Quenched free energy of a disordered mixture of dimers and trimers on a chain

Rods of two and three sites cover part of an infinite chain without overlapping. A step adds a site, with weight u if a dimer starts there, v if a trimer does, or w if it is empty. Steps are independently of type A with w = 4 or B with w = 2, equally likely, and u = 1 and v = 2 throughout. Bound γ = lim ⟨ln Z⟩/N = −βf per step.

Bounds are rounded outwards (lower ones down, upper ones up), and the gaps between them come from the printed numbers.

The state is how many further sites are already covered, 0, 1 or 2. From the old state (row) to the new (column), the transfer matrices are A = [4 1 2; 1 0 0; 0 1 0] and B = [2 1 2; 1 0 0; 0 1 0].

By Jensen, averaging Z itself bounds γ from above: (1/2)A + (1/2)B = [3 1 2; 1 0 0; 0 1 0] has the characteristic polynomial λ³ − 3λ² − λ − 2 and top eigenvalue 3.4567, so γ ≤ 1.2404. Multiplying each type's matrix by some c > 0 only adds ⟨ln c⟩ to γ, but can improve this annealed bound (Morita). Annealing shifts the types' frequencies to 0.623 and 0.377, and c = (3, 5) counters that. It gives [11 4 8; 4 0 0; 0 4 0], with eigenvalue 12.9902, and subtracting (1/2) ln 3 + (1/2) ln 5 leaves γ ≤ 1.2102. Such weights on runs of 2, 3 and 4 steps give 1.2100332, 1.2100323 and 1.2100317. From below, ln Z is convex in the entries' logarithms, so each entry may be replaced by its geometric mean: [2.82843 1 2; 1 0 0; 0 1 0] has eigenvalue 3.3126, and γ ≥ 1.1977.

End the product of matrices with the column e = (4, 1, 1), which doesn't change γ. A step M after the k steps W multiplies Z by a weighted mean of the ratios of WMe's components to We's, whatever came earlier. So the mean logarithms of the least and greatest ratio bound γ.
k = 0: Ae = (19, 4, 1): 1 to 19/4; Be = (11, 4, 1): 1 to 4. So ln 1 ≤ γ ≤ (1/2) ln(19/4) + (1/2) ln 4, or 0.000 ≤ γ ≤ 1.473.
k = 1: AAe = (82, 19, 4): 4 to 19/4; ABe = (50, 11, 4): 50/19 to 4; BAe = (44, 19, 4): 4 to 19/4; BBe = (28, 11, 4): 28/11 to 4. So (1/2) ln 4 + (1/4) ln(50/19) + (1/4) ln(28/11) ≤ γ ≤ (1/2) ln(19/4) + (1/2) ln 4, or 1.168 ≤ γ ≤ 1.473.
k = 2: AAAe = (355, 82, 19): 82/19 to 19/4; AABe = (219, 50, 11): 50/19 to 11/4; ABAe = (203, 44, 19): 4 to 19/4; ABBe = (131, 28, 11): 28/11 to 11/4; BAAe = (191, 82, 19): 82/19 to 19/4; BABe = (119, 50, 11): 50/19 to 11/4; BBAe = (115, 44, 19): 4 to 19/4; BBBe = (75, 28, 11): 28/11 to 11/4. So 1.187 ≤ γ ≤ 1.285.
k = 3: AAAAe = (1540, 355, 82): 82/19 to 308/71; AAABe = (948, 219, 50): 50/19 to 219/82; AABAe = (894, 203, 44): 4 to 298/73; AABBe = (574, 131, 28): 28/11 to 574/219; ABAAe = (884, 191, 82): 82/19 to 884/203; ABABe = (548, 119, 50): 50/19 to 119/44; ABBAe = (542, 115, 44): 4 to 542/131; ABBBe = (350, 75, 28): 28/11 to 75/28; BAAAe = (830, 355, 82): 82/19 to 830/191; BAABe = (510, 219, 50): 50/19 to 219/82; BABAe = (488, 203, 44): 4 to 488/119; BABBe = (312, 131, 28): 28/11 to 312/119; BBAAe = (502, 191, 82): 82/19 to 502/115; BBABe = (310, 119, 50): 50/19 to 119/44; BBBAe = (312, 115, 44): 4 to 104/25; BBBBe = (200, 75, 28): 28/11 to 75/28. So 1.187 ≤ γ ≤ 1.213.

Gaps are relative to the plain annealed bound's excess over the last row's midpoint, 0.0304.
k | sequences | γ ≥ | γ ≤ | gap | time
3 | 16 | 1.187 | 1.213 | 86% | <0.01 s
4 | 32 | 1.2076 | 1.2124 | 16% | <0.01 s
5 | 64 | 1.2097 | 1.2116 | 6.3% | <0.01 s
6 | 128 | 1.20978 | 1.21008 | 0.99% | <0.01 s
7 | 256 | 1.209967 | 1.210054 | 0.29% | <0.01 s
8 | 512 | 1.210029 | 1.210054 | 0.082% | <0.01 s
10 | 2,048 | 1.2100302 | 1.2100320 | 0.0059% | <0.01 s
12 | 8,192 | 1.210031636 | 1.210031716 | 0.00026% | 0.04 s

The periodic chain AB = [9 6 8; 2 1 2; 1 0 0] grows at 1.2003 per step, below γ. Long pure stretches, with eigenvalues 4.3369 and 2.6590, give 1.2226, above γ.